Magnetization steps of spins 3/2 on a tetrahedron inside an eight-membered ring

All 12 sites have spin s = 3/2. H = Σ J Sᵢ·Sⱼ over 26 bonds:
J = 1 on the path 5–6–…–12, 1–2, 1–3, 1–4, 1–5, 1–6, 1–12, 2–3, 2–4, 2–6, 2–7, 2–8, 3–4, 3–8, 3–9, 3–10, 4–10, 4–11, 4–12, 5–12
Bound the lowest energy E(S) of each total spin. With M the total Sᶻ, which M are provably the ground state's in H − hM?

Bounds on E(S) are rounded outwards (lower ones down, upper ones up), and the largest ε is rounded up. Gaps, steps and percentages come from the printed numbers.

The polarized state has E(18) = 26×2.25 = 58.5. A magnon Σ uᵢS⁻ᵢ lowers this by ε if εuᵢ = Σⱼ J sⱼ(uᵢ − uⱼ). Here Σⱼ J sⱼ is 9 on {1,2,3,4}, 4.5 on {5,7,9,11} and 6 on {6,8,10,12}, which leads to ε(ε − 6)²(ε − 9)(ε² − 15ε + 45)(ε³ − 21ε² + 126ε − 189)² = 0. The largest ε is the top root of ε³ − 21ε² + 126ε − 189, just under 11.4059 (2-fold). With each spin split into 2s spins 1/2, magnons are bosons whose hard cores and SᶻSᶻ repulsion (J > 0) only raise the energy, so E(18 − k) ≥ 58.5 − 11.4059k, and ε is the saturation field.

For S = 16, split H − 11.75M into solvable pieces and their symmetry images, whose minima add up to a lower bound. S(A) sums the spins on the sites A, and a ⊗ b → c gives the sizes of two spins and of their sum. M′ is a piece's own M:
  0.5 S₁·S(6,12) − 2.25M′ is least at 3/2 ⊗ 3 → 7/2: 0.5×0 − 2.25×(7/2) = −7.875; likewise S₂·S(6,8), S₃·S(8,10) and S₄·S(10,12)
  0.5 S₆·S(5,7) − 2.75M′ is least at 3/2 ⊗ 3 → 9/2: 0.5×4.5 − 2.75×(9/2) = −10.125; likewise S₈·S(7,9), S₁₀·S(9,11) and S₁₂·S(5,11)
  0.25 S(1,5,6)² − 2.25M′ is least at spin 7/2: 0.25×15.75 − 2.25×(7/2) = −3.9375 [8 images]
  0.5 S(1,2,3,4)² − 5M′ is least at spin 4: 0.5×20 − 5×4 = −10
Bonds in several pieces get their full J: 2×0.5 = 1 on 1–5, 1–6, 5–6 (and bonds equivalent by symmetry). The pieces' fields total 5 + 3×2.25 = 11.75 on 1, 2, 3, 4; 2×2.75 + 2×2.25 = 10 on 5, 7, 9, 11; 2.75 + 4×2.25 = 11.75 on 6, 8, 10, 12. The field missing on single spins costs at most 4×1.75×(3/2) = 10.5. Subtract the squares' s(s+1) terms, 30. The sum is −4×7.875 − 4×10.125 − 8×3.9375 − 10 − 10.5 − 30 = −154, so at M = S, E(S) ≥ −154 + 11.75S.

A moment bound minimizes ⟨H⟩ requiring only ⟨O†O⟩ ≥ 0 for spin polynomials O of a given degree, and that S² acts as S(S+1) in the moments used. From degree 2 it also uses two facts about a sector's lowest state: ⟨[H, Sᵢ·Sⱼ×Sₖ]⟩ = 0, and ⟨[O, [H, O]]⟩ ≥ 0 for O = Σ c Sᵢ·Sⱼ. At S = 16 the sizes are 13 (<0.1 s) and 330 (0.6 s) moments. Certified bounds on E(S), with the pieces retuned for each S:
S | multiplets | magnons ≥ | pieces ≥ | degree 1 ≥ | degree 2 ≥ | trial ≤
17 | 11 | 47.094 | 45.937 | 29.254 | 46.943 | 47.095
16 | 66 | 35.688 | 34.125 | 20.517 | 36.377 | 36.572
15 | 286 | 24.282 | 22.875 | 12.499 | 26.788 | 27.168
14 | 989 | 12.876 | 12.500 | 4.999 | 18.144 | 18.616
13 | 2871 | 1.470 | 3.950 | −2.001 | 10.367 | 11.104
12 | 7216 | −9.936 | −4.167 | −8.501 | 3.343 | 4.320
11 | 16,016 | −21.342 | −11.643 | −14.501 | −3.038 | −1.814
10 | 31,812 | −32.748 | −19.000 | −20.001 | −8.845 | −7.409
9 | 57,068 | −44.154 | −24.667 | −25.001 | −14.108 | −12.581
8 | 93,016 | −55.559 | −29.858 | −29.501 | −18.840 | −17.269
7 | 138,216 | −66.965 | −35.000 | −33.501 | −23.038 | −21.463
6 | 187,396 | −78.371 | −39.864 | −37.001 | −26.702 | −25.185
5 | 231,308 | −89.777 | −43.334 | −40.001 | −29.823 | −28.384
4 | 258,192 | −101.183 | −46.412 | −42.500 | −32.386 | −31.116
3 | 256,816 | −112.589 | −48.000 | −44.314 | −34.358 | −33.211
2 | 220,286 | −123.995 | −49.500 | −45.262 | −35.603 | −34.524
1 | 149,226 | −135.401 | −49.500 | −45.327 | −36.012 | −34.805
0 | 52,844 | −146.807 | −49.500 | −44.107 | −35.661 | −34.449

Relative to the spectrum's width, about 58.5 + 34.805 = 93.305, the worst gaps to the trial energies are 120% for magnons (at S = 0), 16% for pieces (at S = 4), 19% for degree 1 (at S = 17) and 1.7% for degree 2 (at S = 7).

M = S is lowest wherever its trial energy − hS is below the lower bound − hS′ of every other spin S′. That proves these steps below saturation:
  M = 15 between h = 27.168 − 18.144 = 9.024 and 36.377 − 27.168 = 9.209
  M = 16 between h = 36.572 − 26.788 = 9.784 and 47.094 − 36.572 = 10.522
  M = 17 between h = 47.095 − 36.377 = 10.718 and 58.5 − 47.095 = 11.405
The widest of these, at 8/9 of the full M, spans 6.5% of the saturation field. The table leaves M = 0, 1, 2, 3, 4, 5, 6, 7, 8, 9, 10, 11, 12, 13 and 14 undecided.